Is the CCSD density matrix that of any state? Boryldiazomethane (H₂BCHNN) with N1–N2 at 1.6 Å, (8e, 8o)

The model geometry is planar Cs, with these bond lengths in Å: N1–N2 1.12; C–N2 1.32; B–C 1.51; C–H1 1.08; B–H2 1.20; B–H3 1.20. Angles: N1–N2–C 180°, N2–C–B 119°, H1–C–B 128°, H2–B–C 119°, H3–B–C 120°. Dihedral: N2–C–B–H2 180°. From there N1–N2 is set to 1.6 Å, the pieces moving rigidly. H is the Coulomb Hamiltonian of 8 electrons in the 8 natural orbitals of a ¹A′ CASSCF/def2-SVP solution, with 10 inner orbitals (9 a′, 1 a″) kept full. This finite model is defined by its integrals in double precision, and its lower bounds say nothing about the continuum.

Orbitals (Cs labels; main atomic weights):
1 (a′): σ(C–N2); N2 2s 46%, C 2p 32%
2 (a′): σ(N1–N2); N 2p 77%, N2 2s 19%
3 (a″): π(N1–N2); N1 2p 73%, N2 2p 19%
4 (a′): in-plane π(N1–N2); N2 2p 52%, N1 2p 46%
5 (a′): in-plane π*(N1–N2); N1 2p 54%, N2 2p 43%
6 (a″): π*(N1–N2, C–N2); N2 2p 39%, N1 2p 26%, C 2p 23%
7 (a′): σ*(N1–N2); N1 2p 59%, N2 2s 17%
8 (a′): σ*(C–N2); C 2p 38%, N2 2p 24%, C 2s 19%

The determinant Φ with occupations |22220000⟩ lies at −172.7103 hartree. E is H's lowest singlet eigenvalue, in millihartree (mEh) from there, and −E will be called the correlation energy. Which positivity conditions do the CCSD moments break, and does that take the CCSD energy below E?

Energy bounds are rounded outwards (lower ones down, upper ones up), and the Hartree–Fock, MP2, CCSD and CCSD(T) energies towards E. The bounds' gaps, and the percentages that follow, come from the printed numbers.

⟨H⟩ is linear in the one- and two-electron density matrices (the moments), so its minimum under conditions that every state obeys is a lower bound, here certified in interval arithmetic. The minimizing moments are called the optimum. With annihilators a, occupations n = a†a and their total N, ⟨B†B⟩ ≥ 0 for any linear combination B of monomials aa (D), a†a† (Q) or a†a (G). For aaa (T1) or a†aa (T2), the three-electron terms cancel in ⟨B†B + BB†⟩ ≥ 0. The moments are spin-invariant, and obey the sum rules ⟨X(N − 8)⟩ = ⟨XS_z⟩ = 0 for X = 1 or a†a.

Full CI (924 ¹A′ functions) gives a state Ψ with the leading weights |22220000⟩ 0.793, |22202000⟩ 0.069, |22111100⟩ 0.035, |22020200⟩ 0.025, |21211010⟩ 0.018, |21120110⟩ 0.015. Ψ proves E ≤ −244.67 and is numerically exact, so a lower bound's gap to that is its own slack. MP2, CCSD (iterated from the CISD amplitudes) and CCSD(T) are floating-point values for the same H, on the restricted Hartree–Fock solution that Φ relaxes to. Its HOMO–LUMO gap is 0.51 hartree. In mEh from Φ, it lies at −38.81, MP2 at −178.08, CCSD at −233.86 and CCSD(T) at −247.56.

The CCSD moments are symmetrized matrix elements between its left (Λ) and right states. They obey the sum rules and give its energy, but since the two states differ, squares need not be positive. Like the optima, they are uncertified. In this selection, n with no arrow counts both spins, and S is an orbital's spin.
rounded mean of | Ψ | CCSD | DQG+T1+T2 | DQG
n₁ | 1.987 | 1.988 | 1.986 | 1.980
n₂ | 1.926 | 1.937 | 1.923 | 1.916
n₃ | 1.860 | 1.899 | 1.848 | 1.832
n₄ | 1.765 | 1.815 | 1.762 | 1.749
n₅ | 0.237 | 0.187 | 0.240 | 0.265
n₆ | 0.136 | 0.098 | 0.148 | 0.153
n₇ | 0.076 | 0.064 | 0.079 | 0.087
n₈ | 0.012 | 0.011 | 0.012 | 0.019
a†₅↑a†₅↓a₄↓a₄↑ | −0.263 | −0.234 | −0.262 | −0.270
a†₆↑a†₆↓a₃↓a₃↑ | −0.173 | −0.141 | −0.177 | −0.181
a†₇↑a†₇↓a₂↓a₂↑ | −0.106 | −0.097 | −0.109 | −0.123
S₅·S₆ | −0.025 | −0.027 | −0.028 | −0.044
S₃·S₄ | −0.025 | −0.027 | −0.028 | −0.037

An eigenvalue is the least value of a condition's mean square over B with coefficients of norm 1. For the CCSD moments:
condition | eigenvalue | its operator B
D | −0.0058 | 0.96 a₆↓a₆↑ − 0.25 a₅↓a₅↑ + 0.13 a₃↓a₃↑ + …
Q | −0.0057 | 0.94 a†₃↑a†₃↓ − 0.29 a†₄↑a†₄↓ + 0.13 a†₆↑a†₆↓ + …
G | −0.0094 | 0.57 a†₃↑a₆↑ + 0.57 a†₃↓a₆↓ − 0.39 a†₄↑a₅↑ − 0.39 a†₄↓a₅↓ − 0.10 n₇↑ + …
T1 | −0.0048 | 0.63 a₅↓a₅↑a₃↑ − 0.47 a₆↑a₅↓a₄↑ − 0.37 a₆↑a₄↓a₄↑ + 0.31 a₆↑a₅↑a₄↓ − 0.16 a₅↑a₄↓a₃↑ + …
T2 | −0.015 | 0.39 n₅↑a₄↑ − 0.37 a†₃↑a₆↑a₄↑ − 0.30 a†₃↓a₆↓a₄↑ + 0.30 n₅↓a₄↑ − 0.23 a†₄↓a₅↓a₅↑ + …

CCSD violates D, for example on orbitals 3 [π(N1–N2)] and 6 [π*(N1–N2, C–N2)]. Take B₁ = a₃↓a₃↑ and B₂ = a₆↓a₆↑.
rounded mean of | Ψ | CCSD
B₁†B₁ = n₃↑n₃↓ | 0.901 | 0.918
B₂†B₂ = n₆↑n₆↓ | 0.039 | 0.017
B₁†B₂ = a†₃↑a†₃↓a₆↓a₆↑ | −0.173 | −0.141
In the last column the cross term's size exceeds the Cauchy–Schwarz limit √(0.918×0.017) = 0.125. For B = B₁ + 6B₂, ⟨B†B⟩ = 0.918 + 36×0.017 − 12×0.141 = −0.162, against 0.229 in Ψ.

CCSD violates Q, for example on orbitals 3 [π(N1–N2)] and 6 [π*(N1–N2, C–N2)]. Take B₁ = a†₆↑a†₆↓ and B₂ = a†₃↑a†₃↓.
rounded mean of | Ψ | CCSD
B₁†B₁ = (1−n₆↑)(1−n₆↓) = 1 − n₆↑ − n₆↓ + n₆↑n₆↓ | 0.902 | 0.919
B₂†B₂ = (1−n₃↑)(1−n₃↓) = 1 − n₃↑ − n₃↓ + n₃↑n₃↓ | 0.040 | 0.018
B₁†B₂ = a₆↓a₆↑a†₃↑a†₃↓ = a†₃↑a†₃↓a₆↓a₆↑ | −0.173 | −0.141
In the last column the cross term's size exceeds the Cauchy–Schwarz limit √(0.919×0.018) = 0.129. For B = B₁ + 6B₂, ⟨B†B⟩ = 0.919 + 36×0.018 − 12×0.141 = −0.125, against 0.266 in Ψ.

CCSD violates G, for example on orbitals 3 [π(N1–N2)], 4 [in-plane π(N1–N2)], 5 [in-plane π*(N1–N2)] and 6 [π*(N1–N2, C–N2)]. Take B₁ = a†₆↑a₃↓, B₂ = a†₄↑a₅↓ and B₃ = a†₃↑a₆↓.
rounded mean of | Ψ | CCSD
B₁†B₁ = n₃↓(1−n₆↑) = n₃↓ − n₃↓n₆↑ | 0.9069 | 0.9233
B₂†B₂ = (1−n₄↑)n₅↓ = n₅↓ − n₄↑n₅↓ | 0.0942 | 0.0678
B₃†B₃ = (1−n₃↑)n₆↓ = n₆↓ − n₃↑n₆↓ | 0.0449 | 0.0227
B₁†B₂ = a†₃↓a₆↑a†₄↑a₅↓ = −a†₃↓a†₄↑a₆↑a₅↓ | 0.0753 | 0.0721
B₁†B₃ = a†₃↓a₆↑a†₃↑a₆↓ = −a†₃↑a†₃↓a₆↓a₆↑ | 0.1725 | 0.1408
B₂†B₃ = a†₅↓a₄↑a†₃↑a₆↓ = −a†₃↑a†₅↓a₆↓a₄↑ | 0.0345 | 0.0302
For B = B₁ + 2B₂ − 6B₃, the last column gives ⟨B†B⟩ = 0.9233 + 4×0.0678 + 36×0.0227 + 4×0.0721 − 12×0.1408 − 24×0.0302 = −0.1143, against 0.3033 in Ψ.

CCSD violates T1, for example on orbitals 3 [π(N1–N2)], 4 [in-plane π(N1–N2)], 5 [in-plane π*(N1–N2)] and 6 [π*(N1–N2, C–N2)]. Take B₁ = a₆↑a₅↓a₅↑, B₂ = a₄↓a₄↑a₃↑, B₃ = a₆↑a₄↓a₄↑ and B₄ = a₅↑a₄↓a₃↑, with {B₁†, B₂} = 0 (braces are anticommutators).
rounded mean of | Ψ | CCSD
{B₁†, B₁} = n₅↑n₅↓n₆↑ + (1−n₅↑)(1−n₅↓)(1−n₆↑) = 1 − n₅↑ − n₅↓ − n₆↑ + n₅↑n₅↓ + n₅↑n₆↑ + n₅↓n₆↑ | 0.8255 | 0.8462
{B₂†, B₂} = n₃↑n₄↑n₄↓ + (1−n₃↑)(1−n₄↑)(1−n₄↓) | 0.8252 | 0.8459
{B₃†, B₃} = n₄↑n₄↓n₆↑ + (1−n₄↑)(1−n₄↓)(1−n₆↑) | 0.1108 | 0.0884
{B₄†, B₄} = n₃↑n₄↓n₅↑ + (1−n₃↑)(1−n₄↓)(1−n₅↑) | 0.0336 | 0.0366
{B₁†, B₃} = [n₆↑ + (1−n₆↑)]a†₅↑a†₅↓a₄↓a₄↑ = a†₅↑a†₅↓a₄↓a₄↑ | −0.2630 | −0.2335
{B₁†, B₄} = [n₅↑ + (1−n₅↑)]a†₅↓a†₆↑a₄↓a₃↑ = a†₅↓a†₆↑a₄↓a₃↑ | 0.1121 | 0.1115
{B₂†, B₃} = [n₄↑n₄↓ − (1−n₄↑)(1−n₄↓)]a†₃↑a₆↑ = −(1 − n₄↑ − n₄↓)a†₃↑a₆↑ | −0.0022 | −0.0339
{B₂†, B₄} = −[n₃↑n₄↓ − (1−n₃↑)(1−n₄↓)]a†₄↑a₅↑ = (1 − n₃↑ − n₄↓)a†₄↑a₅↑ | −0.0044 | −0.0261
{B₃†, B₄} = [n₄↓ + (1−n₄↓)]a†₄↑a†₆↑a₅↑a₃↑ = a†₄↑a†₆↑a₅↑a₃↑ | −0.0542 | −0.0538
For B = 2B₁ + B₂ + 12B₃ + 12B₄, the last column gives ⟨B†B + BB†⟩ = 4×0.8462 + 0.8459 + 144×0.0884 + 144×0.0366 − 48×0.2335 + 48×0.1115 − 24×0.0339 − 24×0.0261 − 288×0.0538 = −0.5597, against 1.9096 in Ψ.

CCSD violates T2, for example on orbitals 3 [π(N1–N2)], 4 [in-plane π(N1–N2)], 5 [in-plane π*(N1–N2)] and 6 [π*(N1–N2, C–N2)]. Take B₁ = a†₆↓a₄↓a₄↑, B₂ = a†₃↓a₅↓a₅↑, B₃ = a†₆↓a₅↓a₅↑ and B₄ = a†₃↓a₅↑a₄↓, with {B₁†, B₂} = 0.
rounded mean of | Ψ | CCSD
{B₁†, B₁} = n₄↑n₄↓(1−n₆↓) + (1−n₄↑)(1−n₄↓)n₆↓ = n₆↓ + n₄↑n₄↓ − n₄↑n₆↓ − n₄↓n₆↓ | 0.82704 | 0.84787
{B₂†, B₂} = (1−n₃↓)n₅↑n₅↓ + n₃↓(1−n₅↑)(1−n₅↓) | 0.82696 | 0.84763
{B₃†, B₃} = n₅↑n₅↓(1−n₆↓) + (1−n₅↑)(1−n₅↓)n₆↓ | 0.11234 | 0.09004
{B₄†, B₄} = (1−n₃↓)n₄↓n₅↑ + n₃↓(1−n₄↓)(1−n₅↑) | 0.03529 | 0.03829
{B₁†, B₃} = [(1−n₆↓) + n₆↓]a†₄↑a†₄↓a₅↓a₅↑ = a†₄↑a†₄↓a₅↓a₅↑ | −0.26304 | −0.23350
{B₁†, B₄} = −[n₄↓ + (1−n₄↓)]a†₃↓a†₄↑a₆↓a₅↑ = −a†₃↓a†₄↑a₆↓a₅↑ | −0.11207 | −0.11146
{B₂†, B₃} = −[n₅↑n₅↓ − (1−n₅↑)(1−n₅↓)]a†₆↓a₃↓ = (1 − n₅↑ − n₅↓)a†₆↓a₃↓ | −0.00207 | −0.03390
{B₂†, B₄} = −[(1−n₃↓)n₅↑ − n₃↓(1−n₅↑)]a†₅↓a₄↓ = (n₃↓ − n₅↑)a†₅↓a₄↓ | 0.00439 | 0.02608
{B₃†, B₄} = −[n₅↑ + (1−n₅↑)]a†₃↓a†₅↓a₆↓a₄↓ = −a†₃↓a†₅↓a₆↓a₄↓ | 0.05417 | 0.05375
For B = 2B₁ + B₂ + 13B₃ − 13B₄, the last column gives ⟨B†B + BB†⟩ = 4×0.84787 + 0.84763 + 169×0.09004 + 169×0.03829 − 52×0.23350 + 52×0.11146 − 26×0.03390 − 26×0.02608 − 338×0.05375 = −0.14618, against 2.75673 in Ψ.

The lower bounds L are:
conditions | L | gap over −E | seconds
DQ | −1690.13 | 591% | 0.4
DQG | −273.67 | 12% | 0.6
DQG+T1 | −259.54 | 6.1% | 1.4
DQG+T1+T2 | −248.31 | 1.5% | 10
Each comes with an identity ⟨H⟩ − L = a sum of squares, which holds for any moments that obey the sum rules. Split by condition, the certificates found give, in mEh:
certificate | moments | D | Q | G | T1 | T2 | rounding | ⟨H⟩ − L
DQ | Ψ | 713.33 | 732.13 | – | – | – | 0.00 | 1445.46
DQ | CCSD | 717.10 | 739.17 | – | – | – | 0.00 | 1456.27
DQG | Ψ | 3.06 | 4.34 | 21.60 | – | – | 0.00 | 29.00
DQG | CCSD | 2.79 | 4.95 | 32.08 | – | – | −0.01 | 39.81
DQG+T1 | Ψ | 0.49 | 1.03 | 6.75 | 6.58 | – | 0.02 | 14.87
DQG+T1 | CCSD | 0.20 | 1.12 | 19.07 | 5.29 | – | 0.00 | 25.68
DQG+T1+T2 | Ψ | 0.02 | 0.05 | 1.32 | 0.03 | 2.22 | 0.00 | 3.64
DQG+T1+T2 | CCSD | 0.01 | 0.14 | 7.55 | 0.01 | 6.74 | 0.00 | 14.45

CCSD is at least 10.81 mEh above E (about 4.4% of −E), although no state has its moments. CCSD(T) lies within the last pair of printed bounds, which do not say on which side of E it is. MP2 is at least 66.59 mEh above E (about 27% of −E).